Quantum bond vibrations in planar [12]annulene, C₁₂H₁₂

In a Su–Schrieffer–Heeger model without Coulomb terms, 12 π electrons in all, each of spin ½, move on 12 carbon atoms, bonded along 1–2–3–4–5–6–7–8–9–10–11–12–1. The one-electron matrix h has −t on each of the 12 bonds, and each t is the coordinate of its own untruncated oscillator, with the potential (t − 1)²/κ and the quantum ω. In units of an unstrained bond's hopping, κ = 0.6 and ω = 0.2. Enclose the ground energy E, counted from the free oscillators' zero-point energy.

Bounds are rounded outwards (lower ones down, upper ones up), and both terms of a bond's energy are rounded so as to lower it. The tables' gaps come from the printed numbers.

At t = 1, det(x + h) = x²(x − 1)²(x + 1)²(x − 2)(x + 2)(x² − 3)². The occupied Hückel levels are −2.000, −1.732, −1.732, −1.000, −1.000, 0, which give −14.928. A Lewis structure that doubles 1–12, 2–3, 4–5, 6–7, 8–9, 10–11, at t = 1.6, gives E ≤ −6·2.6 = −15.6.

At any geometry the electrons' energy is at least −tr|X|, with X = h − μ, and tr|X| ≤ tr(A + XA⁻¹X)/2 for every matrix A > 0. That is quadratic in the t's, so H lies above a set of softened harmonic oscillators. For μ = 0 and a diagonal A, each atom adds −A/2. A bond gains −ct², with c the mean of 1/A on its two atoms, and its ground energy is −c/(1 − κc) + (ω/2)(√(1 − κc) − 1).
A = 2, as in McClelland's bound, gives E ≥ −12·1 − 12(0.7143 + 0.0164) = −20.7684.

From above, relaxing the bonds to t = 1 + κp, with p the bond order, moves the levels to −2.74, −2.38, −2.38, −1.39, −1.39, −0.27, at an elastic cost of 3.123. From the unrounded levels, that determinant gives E ≤ −17.983, and mixing in states with one phonon and one electron–hole pair gives E ≤ −18.049 (20 ms). The unrounded levels' HOMO–LUMO gap goes from 0 to 0.539. The tables give upper minus lower bound relative to the upper bound's gain over Hückel, here 3.121. The choice A = |X|, with μ at the Fermi level, makes the inequality exact at one geometry. At the relaxed one its diagonal is 1.76, 1.76, 1.76, 1.76, 1.76, 1.76, 1.76, 1.76, 1.76, 1.76, 1.76, 1.76. The first row is worked above, and the last bound is a separate certificate with a full matrix A.
A | E ≥ | gap
a number | −20.7684 | 87%
|X| with every t ≈ 1.37 | no bound: A is singular | undefined
|X| at the relaxed geometry | no bound: the oscillators are unstable | undefined
optimized (7 ms) | −18.480 | 14%

The optimized A leaves frequencies of 0.40, 0.45, 0.45, 0.55, 0.55, 0.67, 0.67, 0.77, 0.77, 0.83, 0.83, 0.85 times ω. Against the determinant it loses 0.497, 15% of that in the potential's minimum and 85% in zero-point energy, while the phonon admixture gains 0.066. Uncertified:
bonds | relaxed t | mean t in the lower bound
1–2, 3–4, 5–6, 7–8, 9–10, 11–12 | 1.51 | 1.37
1–12, 2–3, 4–5, 6–7, 8–9, 10–11 | 1.24 | 1.37

one change | range of relaxed t | E ≥, relaxed A | E ≥, optimized A | E ≤ | gap
ω = 0.03 | as above | unstable | −18.067 | −17.994 | 2.4%
ω = 0.3 | as above | unstable | −18.680 | −18.078 | 19%
ω = 0.5 | as above | unstable | −19.031 | −18.128 | 28%
ω = 1 | as above | unstable | −19.784 | −18.229 | 47%
κ = 0.1 | 1.04 to 1.08 | unstable | −15.638 | −15.443 | 38%
κ = 0.2 | 1.09 to 1.16 | unstable | −16.231 | −15.960 | 26%
κ = 0.3 | 1.13 to 1.25 | unstable | −16.804 | −16.479 | 21%
κ = 1.2 | 1.40 to 2.06 | unstable | −21.784 | −21.261 | 8.3%
κ = 1.5 | 1.47 to 2.36 | unstable | −23.449 | −22.903 | 6.8%